Ground-state positivity for the transverse-field Ising model on a triangle with a tail

Each site has a spin ½ with Pauli matrices X, Y, Z, and a string is a product of these. Without a trial state, bound ⟨O⟩ from below in every ground state, for
  (a) H = −Z₁Z₂ − Z₁Z₃ − Z₂Z₃ − 4Z₃Z₄ − 2X₁ − 2X₂ − X₃ − X₄
    O = Z₃Z₄
  (b) H = −3Z₁Z₂ + Z₁Z₃ − 3Z₂Z₃ − 3Z₃Z₄ − 3X₁ − 5X₂ − 3X₃ − 3X₄
    O = Z₁Z₂
  (c) H = Z₁Z₂ + Z₁Z₃ + Z₂Z₃ + Z₃Z₄ − 2X₁ − 2X₂ − 2X₃ − 2X₄
    O = X₄
  (d) H = −Z₁Z₂ − 2Z₁Z₃ − 4Z₂Z₃ − 2Z₃Z₄ − 2X₁ − 2X₂ − 2X₃ − 2X₄
    O = Z₂Z₃

Lower bounds are rounded down. Percentages come from the rounded numbers as printed.

(a) No operator A can lower a ground state's energy E₀, so ⟨A†[H, A]⟩ = ⟨A†(H − E₀)A⟩ ≥ 0. Write Re for the Hermitian part. A commutator with H has mean 0 in any eigenstate. Take
  A₁ = 7Y₄ − 8iZ₃X₄ + X₃Y₄
    [H, A₁] = −2iZ₁Y₃Y₄ − 2iZ₂Y₃Y₄ + 56iZ₃X₄ − 64Y₄ + 16Y₃X₄ − 14iZ₄ − 2iX₃Z₄
    Re(A₁†[H, A₁]) = −896 + 2Z₁Z₃ + 2Z₂Z₃ + 920Z₃Z₄ + 64X₃ + 100X₄ + 28X₃X₄ + 16Z₁X₃Z₄ + 16Z₂X₃Z₄ + 16Y₃Y₄
  i[H, Y₃Z₄]/2 = −Z₁X₃Z₄ − Z₂X₃Z₄ − 4X₃ + Z₃Z₄ − Y₃Y₄, whose mean is 0
  i[H, Z₃Y₄]/2 = −4X₄ − Y₃Y₄ + Z₃Z₄, whose mean is 0
Let W = Re(A₁†[H, A₁]) + 16(i[H, Y₃Z₄]/2) + 25(i[H, Z₃Y₄]/2), and compare it with O term by term:
operator | coefficient in W | in 961·O
Z₃Z₄ | 920 + 16 + 25 = 961 | 961
Z₁Z₃ | 2 | 0
Z₂Z₃ | 2 | 0
X₃ | 64 + 16·(−4) = 0 | 0
X₄ | 100 + 25·(−4) = 0 | 0
X₃X₄ | 28 | 0
Z₁X₃Z₄ | 16 + 16·(−1) = 0 | 0
Z₂X₃Z₄ | 16 + 16·(−1) = 0 | 0
Y₃Y₄ | 16 + 16·(−1) + 25·(−1) = −25 | 0
1 | −896 | 0
So 961·O = W + 896 − 2Z₁Z₃ − 2Z₂Z₃ − 28X₃X₄ + 25Y₃Y₄. As ⟨W⟩ ≥ 0 and no string's mean exceeds 1 in size, ⟨O⟩ ≥ (896 − 2 − 2 − 28 − 25)/961 = 839/961 ≥ 0.8730.

Numerically (uncertified) the mean is 0.914, of which the bound proves 96%.

(b) Squares have nonnegative means in any state. Take
  A₁ = 3Y₁ − iX₁Z₂ + 3iZ₁
    [H, A₁] = 18iX₁Z₂ − 24Y₁ + 2Y₁Z₂Z₃ − 18iZ₁ + 10X₁Y₂ − 6iX₁Z₃
    Re(A₁†[H, A₁]) = −144 + 78Z₁Z₂ + 12Z₂Z₃ − 20Z₁Z₃ − 6X₁Z₂Z₃ + 126X₁ + 10X₂ + 30Y₁Y₂
  A₂ = 14 + 5Z₁Z₂ + 5Z₁Z₃ − 4Z₂Z₃ − 10X₁ − 4X₂ − 10iY₁Z₂ + 2iZ₁Y₂
    A₂†A₂ = 482 − 84Z₁Z₂ + 100Z₁Z₃ − 62Z₂Z₃ − 380X₁ − 92X₂ − 56Z₁X₂Z₃ − 20X₁Z₂Z₃ + 40X₁X₂ + 40Y₁Y₂
  i[H, Y₁Z₂]/2 = −3X₁ + X₁Z₂Z₃ + 3Z₁Z₂ − 5Y₁Y₂, whose mean is 0
  i[H, Z₁Y₂]/2 = −3X₂ − 3Z₁X₂Z₃ − 3Y₁Y₂ + 5Z₁Z₂, whose mean is 0
Let W = 5Re(A₁†[H, A₁]) + A₂†A₂ + 50(i[H, Y₁Z₂]/2) − 19(i[H, Z₁Y₂]/2):
operator | in W | in 361·O
Z₁Z₂ | 5·78 − 84 + 50·3 − 19·5 = 361 | 361
Z₂Z₃ | 5·12 − 62 = −2 | 0
Z₁Z₃ | 5·(−20) + 100 = 0 | 0
X₁Z₂Z₃ | 5·(−6) − 20 + 50 = 0 | 0
X₁ | 5·126 − 380 + 50·(−3) = 100 | 0
X₂ | 5·10 − 92 − 19·(−3) = 15 | 0
Y₁Y₂ | 5·30 + 40 + 50·(−5) − 19·(−3) = −3 | 0
Z₁X₂Z₃ | −56 − 19·(−3) = 1 | 0
X₁X₂ | 40 | 0
1 | 5·(−144) + 482 = −238 | 0
So 361·O = W + 238 + 2Z₂Z₃ − 100X₁ − 15X₂ + 3Y₁Y₂ − Z₁X₂Z₃ − 40X₁X₂. Thus ⟨O⟩ ≥ (238 − 2 − 100 − 15 − 3 − 1 − 40)/361 = 77/361 ≥ 0.2132.

Numerically the mean is 0.316, of which the bound proves 67%.

(c) Take
  A₁ = 7Z₄ − 6iY₄
    [H, A₁] = −12Z₃X₄ + 28iY₄ − 24Z₄
    Re(A₁†[H, A₁]) = −336 − 72Z₃Z₄ + 340X₄
  A₂ = 4 + 9Z₃Z₄ − 8iZ₃Y₄
    A₂†A₂ = 161 + 72Z₃Z₄ − 144X₄
Let W = Re(A₁†[H, A₁]) + A₂†A₂:
operator | in W | in 196·O
X₄ | 340 − 144 = 196 | 196
Z₃Z₄ | −72 + 72 = 0 | 0
1 | −336 + 161 = −175 | 0
So 196·O = W + 175. As ⟨W⟩ ≥ 0, ⟨O⟩ ≥ 25/28 ≥ 0.8928.

Numerically the mean is 0.968, of which the bound proves 92%.

(d) Take
  A₁ = 9Y₂ − 7iX₂Z₃ + 9iZ₂ + Y₂X₃
    [H, A₁] = 18iZ₁X₂ − 14Z₁Y₂Z₃ + 2iZ₁X₂X₃ − 4iZ₁Y₂Y₃ + 72iX₂Z₃ − 92Y₂ + 28X₂Y₃ − 4iY₂Y₃Z₄ − 36iZ₂ − 4iZ₂X₃
    Re(A₁†[H, A₁]) = −1656 + 262Z₁Z₂ − 248Z₁Z₃ + 64Z₁Z₂X₃ + 126Z₁X₂Z₃ + 1320Z₂Z₃ + 4Z₃Z₄ + 1156X₂ + 72X₂X₃ + 68X₃ + 28Z₂X₃Z₄ + 280Y₂Y₃
  A₂ = 7 − 7Z₂Z₃ + 2Z₁Z₃ − X₂ − X₃ + 5iY₂Z₃ − iZ₂Y₃
    A₂†A₂ = 130 − 90Z₂Z₃ + 28Z₁Z₃ − 84X₂ − 28Z₁Z₂ − 4Z₁X₂Z₃ − 4Z₁Z₂X₃ − 8X₂X₃ − 8Y₂Y₃
  i[H, Y₂Z₃]/2 = −Z₁X₂Z₃ − 4X₂ + 2Z₂Z₃ − 2Y₂Y₃, whose mean is 0
  i[H, Z₂Y₃]/2 = −2Z₁Z₂X₃ − 4X₃ − 2Z₂X₃Z₄ − 2Y₂Y₃ + 2Z₂Z₃, whose mean is 0
Let W = Re(A₁†[H, A₁]) + 9A₂†A₂ + 91(i[H, Y₂Z₃]/2) + 14(i[H, Z₂Y₃]/2):
operator | in W | in 720·O
Z₂Z₃ | 1320 + 9·(−90) + 91·2 + 14·2 = 720 | 720
Z₁Z₂ | 262 + 9·(−28) = 10 | 0
Z₁Z₃ | −248 + 9·28 = 4 | 0
Z₁Z₂X₃ | 64 + 9·(−4) + 14·(−2) = 0 | 0
Z₁X₂Z₃ | 126 + 9·(−4) + 91·(−1) = −1 | 0
Z₃Z₄ | 4 | 0
X₂ | 1156 + 9·(−84) + 91·(−4) = 36 | 0
X₂X₃ | 72 + 9·(−8) = 0 | 0
X₃ | 68 + 14·(−4) = 12 | 0
Z₂X₃Z₄ | 28 + 14·(−2) = 0 | 0
Y₂Y₃ | 280 + 9·(−8) + 91·(−2) + 14·(−2) = −2 | 0
1 | −1656 + 9·130 = −486 | 0
So 720·O = W + 486 − 10Z₁Z₂ − 4Z₁Z₃ + Z₁X₂Z₃ − 4Z₃Z₄ − 36X₂ − 12X₃ + 2Y₂Y₃. Thus ⟨O⟩ ≥ (486 − 10 − 4 − 1 − 4 − 36 − 12 − 2)/720 = 139/240 ≥ 0.5791.

Numerically the mean is 0.819, of which the bound proves 71%.